A one-dimensional cluster A₂B₂C with contact forces

The real line holds two bosons A of mass 1, two bosons B of mass 1 and one particle C of mass 1. H = Σpᵢ²/2mᵢ + Σgᵢⱼδ(xᵢ − xⱼ) over ten pairs (ħ = 1), where g(AA) = 2, g(AB) = −3, g(AC) = −2, g(BB) = −1 and g(BC) = −1. Is A₂B₂C stable, and where is the bottom E of its spectrum?

Decimal bounds, including those on the margin of stability, are rounded outwards (lower ones down, upper ones up). Percentages come from the printed bounds.

A pair of reduced mass μ has the cusp exp(−κ|x|), with κ = −μg: κ(AA) = −2 × 1/2 = −1, κ(AB) = 3 × 1/2 = 3/2, κ(AC) = 2 × 1/2 = 1, κ(BB) = 1 × 1/2 = 1/2 and κ(BC) = 1 × 1/2 = 1/2. So AB is bound at −½ × 3/2 × 3 = −9/4, AC is bound at −½ × 1 × 2 = −1, B₂ is bound at −½ × 1/2 × 1 = −1/4 and BC is bound at −½ × 1/2 × 1 = −1/4.

Hall–Post: the internal kinetic energy is the sum of the pairs' relative ones with weights (mᵢ + mⱼ)/5, and each weight divides that pair's energy. Dropping the AA repulsion leaves E ≥ −4 × (9/4)/(2/5) − 2 × 1/(2/5) − (1/4)/(2/5) − 2 × (1/4)/(2/5) = −235/8 = −29.3750.

Barta: E is at least the least Hψ/ψ of any positive ψ. The product ψ of the ten cusps cancels every δ, and decays in each gap at the rate a = Σκ of the pairs spanning it. With vᵢ = −∂ᵢ ln ψ/mᵢ, the 16 orderings up to reflection have
ordering | a | v | Hψ/ψ = −Σ½mv² | probability
AABBC | 3, 8, 6, 3 | −3, −5, 2, 3, 3 | −28 | 0.0382
AABCB | 3, 8, 6, 4 | −3, −5, 2, 2, 4 | −29 | 0.0286
AACBB | 3, 8, 7, 4 | −3, −5, 1, 3, 4 | −30 | 0.0246
ABABC | 3, 4, 6, 3 | −3, −1, −2, 3, 3 | −16 | 0.0764
ABACB | 3, 4, 6, 4 | −3, −1, −2, 2, 4 | −17 | 0.0573
ABBAC | 3, 4, 4, 3 | −3, −1, 0, 1, 3 | −10 | 0.1146
ABBCA | 3, 4, 4, 3 | −3, −1, 0, 1, 3 | −10 | 0.1146
ABCAB | 3, 4, 4, 4 | −3, −1, 0, 0, 4 | −13 | 0.0859
ABCBA | 3, 4, 4, 3 | −3, −1, 0, 1, 3 | −10 | 0.0573
ACABB | 3, 4, 7, 4 | −3, −1, −3, 3, 4 | −22 | 0.0491
ACBAB | 3, 4, 4, 4 | −3, −1, 0, 0, 4 | −13 | 0.0859
BAABC | 4, 4, 6, 3 | −4, 0, −2, 3, 3 | −19 | 0.0573
BAACB | 4, 4, 6, 4 | −4, 0, −2, 2, 4 | −20 | 0.0430
BABAC | 4, 4, 4, 3 | −4, 0, 0, 1, 3 | −13 | 0.0859
BACAB | 4, 4, 4, 4 | −4, 0, 0, 0, 4 | −16 | 0.0322
BBAAC | 4, 7, 4, 3 | −4, −3, 3, 1, 3 | −22 | 0.0491
The least value, in AACBB, proves E ≥ −30. The probabilities go as 1/Πa, halved for ABCBA and BACAB with no separate mirror image, and averaging with their unrounded values gives E ≤ −6128/391 ≤ −15.6726.

The v need not be a gradient. Squaring ∂ᵢ + mᵢvᵢ proves E ≥ −max Σ½mv² whenever the separation speeds of two neighbours, before and after their exchange, add up to at least −2g: −4 for AA, 6 for AB, 4 for AC, 2 for BB and 2 for BC. The optimum rounds to this, with v reversed and negated in mirror images.
ordering | v | Σ½mv²
AABBC | −2.01, −4.01, 1.2, 2.2, 2.61 | 16.60615
AABCB | −1.95, −3.95, 1.21, 1.56, 3.15 | 16.6126
AACBB | −1.88, −3.88, 0.49, 2.14, 3.14 | 16.63405
ABABC | −3.54, −1.58, −0.79, 2.82, 3.11 | 16.6383
ABACB | −3.46, −1.58, −0.74, 2.04, 3.75 | 16.61985
ABBAC | −3.93, −1.28, −0.28, 2.11, 3.4 | 16.5869
ABBCA | −4.07, −0.93, 0.07, 1.11, 3.82 | 16.6296
ABCAB | −3.74, −1.26, −0.15, 1.07, 4.07 | 16.65375
ABCBA | −3.96, −0.96, 0, 0.96, 3.96 | 16.6032
ACABB | −3.01, −1.37, −1.74, 2.57, 3.57 | 16.6572
ACBAB | −3.58, −1.33, −0.44, 1.25, 4.11 | 16.61675
BAABC | −3.86, 0.18, −1.82, 2.62, 2.86 | 16.6442
BAACB | −3.84, 0.28, −1.72, 1.75, 3.51 | 16.5825
BABAC | −4.25, −0.9, 0.1, 1.66, 3.41 | 16.6331
BACAB | −4.05, −0.53, 0, 0.53, 4.05 | 16.6834
BBAAC | −3.47, −2.47, 2.53, 0.53, 2.89 | 16.58785
In ABBAC, for instance, AB has 2.65 + 3.35 = 6 with BABAC, BB has 2 × 1 = 2, BA has 2.39 + 3.61 = 6 with ABABC and AC has 1.29 + 2.71 = 4 with ABBCA. Hence E ≥ −16.6834.

For an upper bound, let the rate in a gap depend freely on the two groups that it separates: a = 3.4 for A–AB₂C, 3.9 for B–A₂BC, 3.1 for C–A₂B₂, 7.2 for A₂–B₂C, 4.6 for AB–ABC, 4.5 for AC–AB₂, 6.5 for B₂–A₂C and 5.8 for BC–A₂B.
ordering | probability | v | Σ½mv² | contacts Σga
AABBC | 0.0487 | −3.4, −3.8, 1.4, 2.7, 3.1 | 22.43 | 6.8 − 21.6 − 5.8 − 3.1 = −23.7
AABCB | 0.0387 | −3.4, −3.8, 1.4, 1.9, 3.9 | 23.39 | 6.8 − 21.6 − 5.8 − 3.9 = −24.5
AACBB | 0.0346 | −3.4, −3.8, 0.7, 2.6, 3.9 | 24.23 | 6.8 − 14.4 − 6.5 − 3.9 = −18
ABABC | 0.0763 | −3.4, −1.2, −1.2, 2.7, 3.1 | 15.67 | −10.2 − 13.8 − 17.4 − 3.1 = −44.5
ABACB | 0.0607 | −3.4, −1.2, −1.2, 1.9, 3.9 | 16.63 | −10.2 − 13.8 − 11.6 − 3.9 = −39.5
ABBAC | 0.0983 | −3.4, −1.2, 0.1, 1.4, 3.1 | 12.29 | −10.2 − 4.6 − 13.5 − 6.2 = −34.5
ABBCA | 0.0897 | −3.4, −1.2, 0.1, 1.1, 3.4 | 12.89 | −10.2 − 4.6 − 4.5 − 6.8 = −26.1
ABCAB | 0.0765 | −3.4, −1.2, 0, 0.7, 3.9 | 14.35 | −10.2 − 4.6 − 9.2 − 11.7 = −35.7
ABCBA | 0.0439 | −3.4, −1.2, 0, 1.2, 3.4 | 13.00 | −10.2 − 4.6 − 4.6 − 10.2 = −29.6
ACABB | 0.0553 | −3.4, −1.1, −2, 2.6, 3.9 | 19.37 | −6.8 − 9 − 19.5 − 3.9 = −39.2
ACBAB | 0.0782 | −3.4, −1.1, −0.1, 0.7, 3.9 | 14.24 | −6.8 − 4.5 − 13.8 − 11.7 = −36.8
BAABC | 0.0665 | −3.9, −0.7, −1.2, 2.7, 3.1 | 17.02 | −11.7 + 9.2 − 17.4 − 3.1 = −23
BAACB | 0.0529 | −3.9, −0.7, −1.2, 1.9, 3.9 | 17.98 | −11.7 + 9.2 − 11.6 − 3.9 = −18
BABAC | 0.0857 | −3.9, −0.7, 0.1, 1.4, 3.1 | 13.64 | −11.7 − 13.8 − 13.5 − 6.2 = −45.2
BACAB | 0.0333 | −3.9, −0.7, 0, 0.7, 3.9 | 15.70 | −11.7 − 9.2 − 9.2 − 11.7 = −41.8
BBAAC | 0.0607 | −3.9, −2.6, 2, 1.4, 3.1 | 18.77 | −3.9 − 19.5 + 9 − 6.2 = −20.6
The unrounded entries give E ≤ −16.1521, and sums of 3, 8 and 24 such functions, with identical particles told apart and then symmetrized, give −16.2500, −16.3203 and −16.3397 (3.8 s).

Against E ≤ −16.3397, relative gaps are 80% for Hall–Post, 84% for Barta and 1.7% for the unrounded v, whose bound is −16.6232 (60 ms). Dropping the AA repulsion lowers that to −19.216. Uncertified, the optimum's multipliers (and the trial state) give probability 0.081 (0.092) to ABBAC, 0.075 (0.083) to BABAC and 0.076 (0.080) to ABABC, the trial state's three likeliest orderings, while ⟨δ⟩ is 1.01 (1.15) for AA, 1.98 (1.95) for AB, 1.66 (1.66) for AC, 1.70 (1.71) for BB and 1.57 (1.58) for BC.

The same bound on the fragments gives thresholds of at least −10.6338 for C + A₂B₂, at least −9.1573 for A + AB₂C, at least −7.5831 for B + A₂BC, at least −6.8196 for AC + AB₂, at least −6.5504 for AB + ABC, at least −4.2501 for BC + A₂B, at least −2.0278 for B₂ + A₂C and −1 for A₂ + B₂C. So A₂B₂C is stable, by at least 5.7059, or about 35% of |E|.